A two-electron ZnSe quantum dot in a magnetic field

Two electrons move in a continuous plane with ħω₀ = 3 meV of parabolic confinement and a perpendicular field of 10 T. ZnSe is modelled by one band with m* = 0.16, dielectric constant 9 and |g*| = 1.1, taking 1 hartree = 27211.4 meV and μ_B = 0.057884 meV/T as exact. Is the ground state a singlet or a triplet?

Bounds on ε, on energies and on the fields at which levels change order are rounded outwards (lower ones down, upper ones up). Percentages come from the printed bounds.

In meV, ½ħω_c = 0.057884 × 10/0.16 = 3.61775, ħω = √(3² + 3.61775²) = 4.69980, and the effective hartree is 27211.4 × 0.16/9² = 53.7509. So the relative motion is p² + r²/4 + λ/r with λ = √(53.7509/4.69980) = 3.38184. If λ/r raises its lowest level of angular momentum m by ε, the energy is 4.69980(2 + m + ε) − 3.61775m, less 1.1 × 0.057884 × 10 = 0.63672 for the triplets of odd m. Only m ≥ 0 can win.

In the free state, Bazley gives ε ≥ min(λ/⟨r⟩, 2), and first order ε ≤ λ⟨r⟩/(2m + 1). The tangent 1/r ≥ 3/2a − r²/2a³ leaves an oscillator.
m | ⟨r⟩ | Bazley | a | tangent | first order
0 | √(π/2) | 2.000 | 2.1 | 2.4156 + 1(√0.2697 − 1), so 1.934 | 4.239
1 | (3/2)√(π/2) | 1.798 | 2.4 | 2.1137 + 2(√0.5107 − 1), so 1.542 | 2.120
2 | (15/8)√(π/2) | 1.439 | 2.7 | 1.8788 + 3(√0.6564 − 1), so 1.309 | 1.590
3 | (35/16)√(π/2) | 1.233 | 3 | 1.6909 + 4(√0.7495 − 1), so 1.153 | 1.325
4 | (315/128)√(π/2) | 1.096 | 3.3 | 1.5372 + 5(√0.8118 − 1), so 1.042 | 1.159

Now let f be that state times n powers of r. Rayleigh–Ritz gives upper bounds, and the inner projection λ/r ≥ λ|g⟩⟨g|r|g⟩⁻¹⟨g|, on the functions g = (free Hamiltonian − energy)f, gives lower ones.
m | at λ = 0 | simple bounds | n = 8
0 | 9.400 | [18.799, 29.323] | [21.27477, 21.27478]
1 | 9.845 | [18.295, 19.809] | [18.44852, 18.44853]
2 | 11.564 | [18.326, 19.037] | [18.50966, 18.50967]
3 | 12.009 | [17.803, 18.237] | [17.96074, 17.96075]
4 | 13.728 | [18.878, 19.175] | [19.00792, 19.00793]
The tangent at a = 3.6 puts m = 5 above 18.671 even with the Zeeman term, and rises by about 0.73 for each further m. So the ground state is the m = 3 triplet, with the m = 2 singlet 0.54891 to 0.54893 meV higher. The simple bounds already decide among the listed m.

The first five m have these energies at other fields, where a higher m may lie lower.
B (T) | ħω | λ | m = 0 | m = 1 | m = 2 | m = 3 | m = 4
0 | √(9 + 0²) = 3.000 | 4.233 | [14.891, 14.892] | [15.676, 15.677] | [17.460, 17.461] | [19.705, 19.706] | [22.187, 22.188]
2.5 | √(9 + 0.9044²) = 3.133 | 4.142 | [15.411, 15.412] | [15.180, 15.181] | [16.314, 16.315] | [17.608, 17.609] | [19.465, 19.466]
5 | √(9 + 1.809²) = 3.503 | 3.917 | [16.834, 16.835] | [15.673, 15.674] | [16.330, 16.331] | [16.875, 16.876] | [18.320, 18.321]
15 | √(9 + 5.427²) = 6.201 | 2.944 | [26.582, 26.583] | [22.261, 22.262] | [21.996, 21.997] | [20.642, 20.643] | [21.585, 21.586]
20 | √(9 + 7.236²) = 7.833 | 2.620 | [32.120, 32.121] | [26.415, 26.416] | [25.964, 25.965] | [23.941, 23.942] | [24.917, 24.918]
30 | √(9 + 10.85²) = 11.26 | 2.185 | [43.216, 43.217] | [34.955, 34.956] | [34.348, 34.349] | [31.185, 31.186] | [32.409, 32.410]

These selected pairs of levels provably change order:
m | n | between (T) | width/upper end | time
0 and 1 | 2 | not resolved | – | –
0 and 1 | 3 | 1.885 and 1.933 | 2.5% | 0.33 s
0 and 1 | 4 | 1.91023 and 1.91024 | 0.00052% | 0.19 s
1 and 3 | 8 | 8.30675 and 8.30676 | 0.00012% | 0.28 s
1 and 2 | 8 | 10.74306 and 10.74307 | 9.3×10⁻⁵% | 0.29 s